Diffusion coefficient of an exclusion process with neighbour-dependent hopping

Each site of an infinite chain is empty (0) or holds a particle (1). Strings of adjacent sites change at these rates:
0100 ⇌ 0010: 4 both ways
0101 ⇌ 0011: 1 both ways
1100 ⇌ 1010: 10 both ways
1101 ⇌ 1011: 1 both ways
In equilibrium the sites are independent, and 0, 1 have probabilities 1/2, 1/2. Particles are conserved, so there is no gap: if nothing else is conserved, hydrodynamics predicts that a wave of small wave number k relaxes at the rate Dk². Bound the Green–Kubo coefficient D.

Bounds are rounded outwards (lower ones down, upper ones up). Percentages come from the printed bounds, and the one after “at least” is rounded down.

The density is 1/2, and the particle number's variance per site is χ = 1/4. By the Varadhan–Spohn formula, Dχ is the infimum of ΣPc(d + δG)². The sum is over the forward moves, of probability P, rate c and particle displacement d, and δG is the change in any weighted count G of local patterns. G = 0 gives Dχ ≤ (1/16)(4) + (1/16) + (1/16)(10) + (1/16) = 1, so D ≤ 4.

Upper bounds. Let N count a pattern, with * for any site. Scaling one count optimally removes b²/A, where b = ΣPc·d·δG and A = ΣPc·δG². For G = N(11), the flux Pc splits by (d, δG) as (1, −1): 5/8, (1, 0): 5/16, (1, 1): 1/16. The best distinct gains from a pattern of up to 4 sites that contains no 0, alone or less its mirror image:
G | b | A | D ≤
N(11) | −9/16 | 11/16 | 2.160
N(1*1) | 9/16 | 19/16 | 2.935
N(111) | −9/32 | 3/8 | 3.157
N(11*1) | 3/32 | 9/32 | 3.875
N(1111) | −9/64 | 25/128 | 3.595
N(1*11) − N(11*1) | −3/16 | 5/8 | 3.775

Lower bounds. Take other reversible rates a, of either sign, on the same moves, such that forward minus backward rates in a window equal h(window less its last site) − h(window less its first). Then ΣPa·δG = 0 for every G, and Cauchy–Schwarz gives Dχ ≥ (ΣPad)²/Σ(Pa²/c).
With each rule padded to 4 sites, take a = 8 for 0100→0010, 5 for 0101→0011, 5 for 1100→1010, 2 for 1101→1011. Then h = 8[*1*] − 3[*11] + 3[1*1] − 3[11*], where brackets test a pattern. So Dχ ≥ (5/4)²/(95/32), and D ≥ 40/19.
With each rule padded to 6 sites, take a = 17 for 001000→000100, 16 for 001001→000101, 16 for 101000→100100, 15 for 101001→100101, 9 for 001010→000110, 10 for 001011→000111, 8 for 101010→100110, 9 for 101011→100111, 9 for 011000→010100, 8 for 011001→010101, 10 for 111000→110100, 9 for 111001→110101, 3 for 011010→010110, 4 for 011011→010111, 4 for 111010→110110, 5 for 111011→110111. Then h = 17[**1**] − [**1*1] − 8[**11*] + 2[**111] + [*1**1] + 7[*1*1*] − 2[*1*11] − 8[*11**] + 2[*111*] + [1**1*] − [1*1**] − 2[11*1*] + 2[111**]. So Dχ ≥ (19/8)²/(6811/640), and D ≥ 2.120.

Optimizing over all patterns, or all such rates, within a window:
sites | independent choices of a | D ≥ | D ≤ | seconds
2 | – | – | 2.160 | <0.01
3 | – | – | 2.160 | <0.01
4 | 2 | 2.105 | 2.1405 | <0.01
5 | – | – | 2.1391 | 0.01
6 | 4 | 2.121 | 2.1372 | 0.06
7 | – | – | 2.1367 | 0.1
8 | 10 | 2.1337 | 2.1365 | 0.9
10 | 32 | 2.1352 | – | 2

So 2.1352 ≤ D ≤ 2.1365, a width of 0.061% of the upper bound. The uncorrelated estimate G = 0 is too high by at least 87%. With the same rates at other densities (a on 8 sites, G on 7):
density | bound from G = 0 | D ≥ | D ≤
1/10 | 4.240 | 3.573 | 3.575
1/4 | 4.375 | 2.978 | 2.982
3/4 | 2.875 | 1.482 | 1.483
9/10 | 1.840 | 1.174 | 1.175